A spin glass with local fields on the kagome lattice, repeating every 18 sites

The infinite kagome lattice consists of the integer points (x, y) with x and y not both even, with metric R² = x² + xy + y². Spins σ = ±1 have H = −Σ J σσ′ − Σ η σ, with bonds on the pairs at R² = 1. The couplings have periods (6,0) and (0,4). A cell's sites are a (1,0), b (3,0), c (5,0), d (0,1), e (1,1), f (2,1), g (3,1), h (4,1), i (5,1), j (1,2), k (3,2), l (5,2), m (0,3), n (1,3), o (2,3), p (3,3), q (4,3), r (5,3). Two letters name a bond, which may cross into the next cell. Unless listed, J = 1 and η = 0.

Sample 1: J = −1 on lq, lr, op; η = −2 on d, j, m; η = 2 on h.
Sample 2: J = −1 on bf, bg, ch, hk, lr; η = 1 on d, e, j; η = −2 on a; η = 2 on r.
Sample 3: J = −1 on hi, no; η = −1 on q; η = 1 on d; η = −2 on b; η = 2 on j.
Sample 4: J = −1 on ko; η = −1 on c, g, r; η = −2 on b, j, l, o; η = 2 on n, p.

Bound each sample's ground-state energy per cell, E₀, over all configurations of the infinite lattice.

Per cell, E = −S + 2W, where S is the sum of the strengths |J| and |η|, and W is that sum over the broken (positive) terms. A loop with a negative product of J, or a path [a…b] with a negative product of J and its two end fields, must break one of these terms. If such loops and paths are weighted so that those through each term add to at most its strength, their total weight is at most W. Those tried here repeat no letter, paths have at most 6 terms, and loops must close in the infinite lattice.

Sample 1 has S = 44. Its shortest candidate has 3 terms (kop), and the best weights give W ≥ 1. Breaking ko in every cell would pay for it, but gives [dih] no break. Allowing up to 4, 5, 6 terms (3, 10, 31 candidates) gives 3, 4, 5.
The certificate puts weight 1 on [hcm], [dlrm], [hgfj], aefbpo, hilqpk. So E₀ ≥ −44 + 2·5 = −34.
Setting σ = −1 on the whole cell breaks lq, lr, op, h (a single letter is a field), so W = 5 and E₀ = −34. The shortest loops and paths proved 20% of W. A ground state can break terms with spare strength only at zero density, and here these are ad, an, bg, bq, ci, cr, de, di, ej, gk, jm, jn, ko, mn, no, qr, d, j.

Sample 2 has S = 43. Its shortest candidates have 3 terms ([ad], [ae], chi, ghk, lqr), and the best weights give W ≥ 5. Breaking ad, ae, ch, gh, lq in every cell would pay for these, but gives [anj] no break. Allowing up to 4, 5, 6, 7 terms (10, 18, 41, 60 candidates) gives 5, 5, 6, 7.
The certificate puts weight 1 on chi, ghk, [ad], dejmrl, [anmcr], [jfbqr], aefgbpo. So E₀ ≥ −43 + 2·7 = −29.
Setting σ = +1 on the whole cell breaks bf, bg, ch, hk, lr, a, so W = 7 and E₀ = −29. The shortest loops and paths proved 71% of W. Strength is spare on di, il, jn, ko, kp, lq, no, pq, e.

Sample 3 has S = 42. Its shortest candidates have 3 terms (ano, chi), and the best weights give W ≥ 2. Breaking an, ch in every cell would pay for these, but gives [bfj] no break. Allowing up to 4, 5 terms (4, 12 candidates) gives 4, 5.
The certificate puts weight 1 on ano, chi, [dlq], [bfej], [bgfj]. So E₀ ≥ −42 + 2·5 = −32.
Setting σ = +1 on the whole cell breaks hi, no, b, q, so W = 5 and E₀ = −32. The shortest loops and paths proved 40% of W. Strength is spare on ad, ae, bp, bq, cm, cr, de, di, gh, gk, hk, il, jm, jn, ko, kp, lr, mn, mr, op, pq, qr.

Sample 4 has S = 51. Its shortest candidates have 3 terms ([bp], [jn], [no], [op], kop), and the best weights give W ≥ 4. Breaking bp, jn, no, op in every cell would pay for these, but gives [bqp] no break. Allowing up to 4 terms (15 candidates) gives 5.
The certificate puts weight 1 on kop, [bp], [jn], [no], [lqp]. So E₀ ≥ −51 + 2·5 = −41.
Setting σ = −1 on the whole cell breaks ko, n, p, so W = 5 and E₀ = −41. The shortest loops and paths proved 80% of W.

All this took 2 s.